Delsarte–Yudin and Cohn–Woo three-point bounds for 17 particles on the sphere S⁷ with the Gaussian core exp(−2.5r²)

N = 17 classical particles lie on the unit sphere in ℝ⁸, and r is the chord between two. The energy E sums exp(−2.5r²) over all 136 pairs, and E₀ is its minimum.

Bounds are rounded outwards (lower ones down, upper ones up). The percentages that pairs and triples leave or close come from the printed bounds.

With t = x·y = 1 − r²/2, a pair has f(t) = exp(5t − 5). The zonal polynomials of S⁷ are P₁ = t, P₂ = (8t² − 1)/7, P₃ = (10t³ − 3t)/7, P₄ = (40t⁴ − 20t² + 1)/21, … By the addition theorem, each structure factor S_k = 1 + (2/17) Σ_pairs P_k(t) is a sum of squares. For h = Σ c_k P_k,
E = 144.5 c₀ − 8.5 h(1) + Σ_pairs (f − h) + 8.5 Σ_(k≥1) c_k S_k,
so E₀ ≥ 144.5 c₀ − 8.5 h(1) if h ≤ f and c₁, c₂, … ≥ 0.

Where should h touch f? The uniform moments are ⟨t^j⟩ = 0, 1/8, 0, 3/80, … If S₁ to S_m vanished, a particle's 16 partners would have Σ t^j = 17⟨t^j⟩ − 1 = −1, 9/8, −1, −29/80, … up to j = m. Rule m, the Gauss or Radau quadrature for these sums, puts w partners at each root t of a polynomial. As f's derivatives are nonnegative, its Hermite interpolant there is an h ≤ f. Each has c_k ≥ 0, and proves E₀ ≥ 8.5 Σ w f. The last column is the rule's own 1 + Σ w P_(m+1)(t), which no real configuration can make negative. All entries are calculated from the unrounded t and w.
m | polynomial | t (w) | f(t) | lower bound | S_(m+1)
1 | 16t + 1 | −1/16 (16) | 0.004930 | 0.670 | −1.2
2 | (t + 1)(120t − 1) | −1 (1.12), 0.008 (14.88) | 4.540×10⁻⁵, 0.007025 | 0.8886 | −0.18
3 | 64t² + 56t − 1 | −0.893 (1.41), 0.018 (14.59) | 7.771×10⁻⁵, 0.007354 | 0.9131 | 2.4
At m = 4, the rule has a root outside (−1, 1). Rule 3 has S₅ = 0.54, S₆ = 1.0, S₇ = 0.75, S₈ = 1.3, S₉ = 1.0, and nothing negative up to k = 16, so by duality those degrees add nothing.

For an explicit h of degree 3, round the nodes to −0.9, −0.9, 0, 0 (doubled where h is tangent). Calculated unrounded and shown to 6 decimals, f's divided differences are
order 0: 0.000075, 0.000075, 0.006738, 0.006738
order 1: 0.000374, 0.007403, 0.03369
order 2: 0.00781, 0.029207
order 3: 0.023774
h = 0.000075 + 0.000374(t + 0.9) + 0.00781(t + 0.9)² + 0.023774(t + 0.9)²t
= 0.006738 + 0.03369t + 0.050604t² + 0.023774t³
= 0.013063 + 0.040822 P₁ + 0.044278 P₂ + 0.016642 P₃.
Here f − h = (t + 0.9)²t² f⁽⁴⁾(ξ)/24 ≥ 0, h(1) = 0.11481 and E₀ ≥ 0.911.

Could real particles follow rule 3? Call its shells A, B. The polynomials ℓ_a = Σ ℓ_ak P_k that are 1 on shell a and 0 on the others are 0.0192 − 1.0989 P₁, 0.9808 + 1.0989 P₁. Sums of their products would be uniform averages, so a pair in shell c, at t, would carry 17 Σ ℓ_ak ℓ_bk P_k(t)/n_k − ℓ_a(1)δ_bc − ℓ_b(1)δ_ac triangles with the other sides a and b, where n_k = 1, 8 counts harmonics. The table uses the unrounded t and ℓ.
ab on c | Gram determinant | count
AA on A | −2.812 | −0.125
AB on A | −0.566 | 0.531
BB on A | 0.202 | 14.062
AA on B | −0.566 | 0.051
AB on B | 0.202 | 1.355
BB on B | 0.999 | 12.238
The count is negative for AA on A. The count is positive, although a negative determinant forbids the triangle, for AB on A and AA on B. About one particle, each of its B partners would see others at azimuthal cosines −0.893 (×1.355), 0.017 (×12.238), so (from the unrounded values) their structure factors on S⁶ would start 0, 0, 0.05, 2.41, 0.61, 0.91.

For three distinct particles x, y, z let u = x·y, v = x·z, p = y·z − uv and q = (1 − u²)(1 − v²). The zonal polynomials of the azimuths about x become Q₀ = 1, Q₁ = p, Q₂ = (7p² − q)/6, Q₃ = (3p³ − pq)/2, Q₄ = (33p⁴ − 18p²q + q²)/16, Q₅ = (143p⁵ − 110p³q + 15pq²)/48, … Averaged over triples, M_k[i, j] = 15⟨u^i v^j Q_k⟩ + ⟨u^(i+j) (1 − u²)^k⟩ is positive semidefinite, by the same addition theorem, and the Gram determinant requires q ≥ p². A semidefinite program adds this up to total degree D, and interval arithmetic verifies its bound.
D | moments | nearest shells t (w) with w > 0.06, uncertified | lower bound | seconds
6 | 22 | −1 (0.7), −0.72 (0.8), 0.02 (14.3), 0.28 (0.2) | 0.9281 | 0.4
8 | 40 | −1 (0.4), −0.88 (0.9), −0.22 (1.5), 0.03 (13.2) | 0.9443 | 0.7
10 | 66 | −1 (0.8), −0.79 (0.4), −0.4 (0.3), −0.03 (10.2), 0.11 (4.3) | 0.9483 | 1.4
12 | 101 | …, −0.93 (0.2), −0.67 (0.4), −0.19 (0.9), 0.004 (12.3), 0.18 (1.5) | 0.9512 | 3.7
14 | 146 | −0.99 (0.8), −0.72 (0.4), −0.47 (0.1), −0.0008 (13.5), 0.17 (1.1) | 0.9519 | 4.8
16 | 203 | −0.99 (0.8), −0.69 (0.5), −0.08 (3.1), 0.02 (10.3), 0.17 (1.3) | 0.9521 | 16
At D = 14 and 16 the partners aren't all resolved into sharp shells. Each t is a group's mean, and the rms spread about the means is 0.05 and 0.03.

The best of 1000 numerical descents has, numerically, 4 kinds of site (12 + 2 + 2 + 1). Its pairs lie at t = −1.000 (×6), −0.850 (×1), −0.804 (×2), −0.726 (×2), −0.090 (×12), −0.045 (×12), −0.010 (×30), 0.008 (×12), 0.010 (×30), 0.050 (×12), 0.077 (×12), 0.274 (×2), 0.286 (×2), 0.294 (×1), where f = 4.543×10⁻⁵, 9.601×10⁻⁵, 0.0001207, 0.0001787, 0.004297, 0.005378, 0.006422, 0.007022, 0.007074, 0.008634, 0.009886, 0.02647, 0.02812, 0.02931 (at the unrounded t). Its verified energy gives 0.9521 ≤ E₀ ≤ 0.9670. Pairs alone leave 5.6% of the upper bound. Triples close 27.8% of that at D = 6, 57.9% at D = 8, 65.3% at D = 10, 70.7% at D = 12, 72.0% at D = 14 and 72.4% at D = 16, leaving 1.5%.

At D = 8 the gain over pairs (uncertified) falls to 60% without M₀, 38% without M₁ and 74% without M₂. It stays above 95% without any one of q ≥ p², M₃ and M₄. At D = 16, S₁ to S₅ are 0, 0.0060, 0.035, 2.5, 0.24 in the relaxed optimum (where 0 means under 10⁻⁴) and 8.3×10⁻⁵, 0.018, 0.032, 2.5, 0.27 in the trial. On the trial, the certificate's slack comes from M₂ (56%), penalized triangles (21%), M₁ (13%), M₃ (6%) and smaller terms (4%).